Entropy of a five-state model with exclusions on the square lattice

Each site of the infinite square lattice is in one of the states a, b, c, d, e. Nearest neighbours may not form the pairs ae, bd, be, cd or ce, in either order. All allowed configurations have weight 1. Bound κ = lim Z^(1/N), where Z sums these weights on a rectangle of N sites with free boundaries. The entropy per site is ln κ.

Bounds are rounded outwards (lower ones down, upper ones up), and the gaps between them come from the printed numbers.

Let λₙ and μₙ be the growth factors of Z per row on an open strip and on a cylinder, with rows of n sites. Building Z column by column instead uses a matrix S that is symmetric, because the weights are mirror symmetric. Rayleigh's principle for S, with half of a strip as trial vector, gives κ^(n−m) ≥ λₙ/λₘ for odd m < n, and tr Sⁿ gives κⁿ ≤ μₙ for even n (Calkin–Wilf).

Each growth factor is the top eigenvalue of a transfer matrix T. Rows equivalent under spatial symmetry or exchanging b with c form one class, as do those joined by a slash, which continue alike. Entry (i, j) sums the weights of all rows of class j that can follow one of class i. Rows that are forbidden, or that nothing can follow, are left out.

Strip of 1, on a, b, d, e: T = [1 2 1 0; 1 2 0 0; 1 0 1 1; 0 0 1 1] has the characteristic factor x³ − 3x² − x + 1, so λ₁ ≈ 3.2143.
Strip of 2, on aa, ab, ad, bb/bc, dd, de, ee: T = [1 4 2 4 1 0 0; 1 4 1 4 0 0 0; 1 2 2 0 1 1 0; 1 4 0 4 0 0 0; 1 0 2 0 1 2 1; 0 0 1 0 1 2 1; 0 0 0 0 1 2 1] maps (254, 235, 111, 223, 65, 26, 14) to (2373, 2197, 1037, 2086, 607, 242, 131), so 242/26 ≤ λ₂ ≤ 131/14. Numerically, λ₂ ≈ 9.3497. Closing it changes nothing, so μ₂ = λ₂.
Strip of 3, on aaa, aab, aad, aba, abb/abc, ada, add, ade, bab/bac, bad, bbb/bbc/bcb, dad, ddd, dde, ded, dee, ede, eee: T = [1 4 2 2 8 1 2 0 4 4 8 1 1 0 0 0 0 0; 1 4 1 2 8 1 1 0 4 2 8 0 0 0 0 0 0 0; 1 2 2 2 4 1 2 1 0 2 0 1 1 1 0 0 0 0; 1 4 2 2 8 0 0 0 4 4 8 1 0 0 0 0 0 0; 1 4 1 2 8 0 0 0 4 2 8 0 0 0 0 0 0 0; 1 4 2 0 0 1 2 0 4 4 0 1 1 0 1 0 0 0; 1 2 2 0 0 1 2 1 0 2 0 1 1 1 1 1 0 0; 0 0 1 0 0 0 1 1 0 2 0 1 1 1 1 1 0 0; 1 4 0 2 8 1 0 0 4 0 8 0 0 0 0 0 0 0; 1 2 1 2 4 1 1 1 0 2 0 0 0 0 0 0 0 0; 1 4 0 2 8 0 0 0 4 0 8 0 0 0 0 0 0 0; 1 0 2 2 0 1 2 2 0 0 0 1 1 2 0 0 1 0; 1 0 2 0 0 1 2 2 0 0 0 1 1 2 1 2 1 1; 0 0 1 0 0 0 1 1 0 0 0 1 1 2 1 2 1 1; 0 0 0 0 0 1 2 2 0 0 0 0 1 2 1 2 1 1; 0 0 0 0 0 0 1 1 0 0 0 0 1 2 1 2 1 1; 0 0 0 0 0 0 0 0 0 0 0 1 1 2 1 2 1 1; 0 0 0 0 0 0 0 0 0 0 0 0 1 2 1 2 1 1], so λ₃ ≈ 28.059.
Cylinder of 3, on aaa, aab, aad, abb/abc, add, bbb/bbc, ddd, dde, dee, eee: T = [1 6 3 12 3 8 1 0 0 0; 1 6 2 12 1 8 0 0 0 0; 1 4 3 4 3 0 1 1 0 0; 1 6 1 12 0 8 0 0 0 0; 1 2 3 0 3 0 1 2 1 0; 1 6 0 12 0 8 0 0 0 0; 1 0 3 0 3 0 1 3 3 1; 0 0 1 0 2 0 1 3 3 1; 0 0 0 0 1 0 1 3 3 1; 0 0 0 0 0 0 1 3 3 1], so μ₃ ≈ 27.467.
Cylinder of 4, on aaaa, aaab, aaad, aabb/aabc, aadd, abab/abac, abad, abbb/abbc/abcb, adad, addd, aded, bbbb/bbbc/bbcc/bcbc, dddd, ddde, ddee, dede, deee, eeee: T = [1 8 4 16 4 8 8 32 2 4 0 16 1 0 0 0 0 0; 1 8 3 16 2 8 6 32 1 1 0 16 0 0 0 0 0 0; 1 6 4 8 4 4 6 8 2 4 1 0 1 1 0 0 0 0; 1 8 2 16 1 8 4 32 0 0 0 16 0 0 0 0 0 0; 1 4 4 4 4 0 4 0 2 4 2 0 1 2 1 0 0 0; 1 8 2 16 0 8 4 32 1 0 0 16 0 0 0 0 0 0; 1 6 3 8 2 4 6 8 1 1 1 0 0 0 0 0 0 0; 1 8 1 16 0 8 2 32 0 0 0 16 0 0 0 0 0 0; 1 4 4 0 4 4 4 0 2 4 2 0 1 2 0 1 0 0; 1 2 4 0 4 0 2 0 2 4 3 0 1 3 2 1 1 0; 0 0 1 0 2 0 2 0 1 3 3 0 1 3 2 1 1 0; 1 8 0 16 0 8 0 32 0 0 0 16 0 0 0 0 0 0; 1 0 4 0 4 0 0 0 2 4 4 0 1 4 4 2 4 1; 0 0 1 0 2 0 0 0 1 3 3 0 1 4 4 2 4 1; 0 0 0 0 1 0 0 0 0 2 2 0 1 4 4 2 4 1; 0 0 0 0 0 0 0 0 1 2 2 0 1 4 4 2 4 1; 0 0 0 0 0 0 0 0 0 1 1 0 1 4 4 2 4 1; 0 0 0 0 0 0 0 0 0 0 0 0 1 4 4 2 4 1], so μ₄ ≈ 82.662.

Each eigenvalue lies between a Rayleigh quotient and the largest ratio (Tv)ᵢ/vᵢ of a positive vector (Collatz–Wielandt), and what follows uses those enclosures unrounded, or the exact values. The table takes the best m, and gives the least gap so far in ln κ over the entropy, Δ ≈ 1.10 per site. The time at n = 5 includes finding μ₅.
n | m | κ ≥ | κ ≤ | gap/Δ | time
2 | 1 | 2.9087 | 3.0578 | 4.5% | <0.01 s
3 | 1 | 2.9545 | – | 3.1% | <0.01 s
4 | 3 | 3.0122 | 3.0153 | 0.094% | 0.02 s
5 | 3 | 3.0133 | – | 0.060% | 0.08 s
6 | 5 | 3.01476 | 3.01487 | 0.0033% | 0.6 s
7 | 5 | 3.014799 | – | 0.0021% | 0.6 s
8 | 7 | 3.0148544 | 3.0148585 | 0.00012% | 17 s

The trial vector may also weight the states a, b, c, d, e along each side of the strip: (2, 2, 2, 1, 0) lifts √(λ₃/λ₁) from 2.9545 to 3.0138, and (3, 5, 1, 1, 1) lifts λ₄/λ₃ from 3.012247 to 3.014842.

Altogether 1.1035515 ≤ ln κ ≤ 1.1035529. With activities exp(∓0.005) for state a, μ₈ gives κ ≤ 3.0096602 and κ ≤ 3.0200846. By convexity, with κ ≥ 3.0148544, its share ρ of the sites obeys 0.3448 ≤ ρ ≤ 0.3467.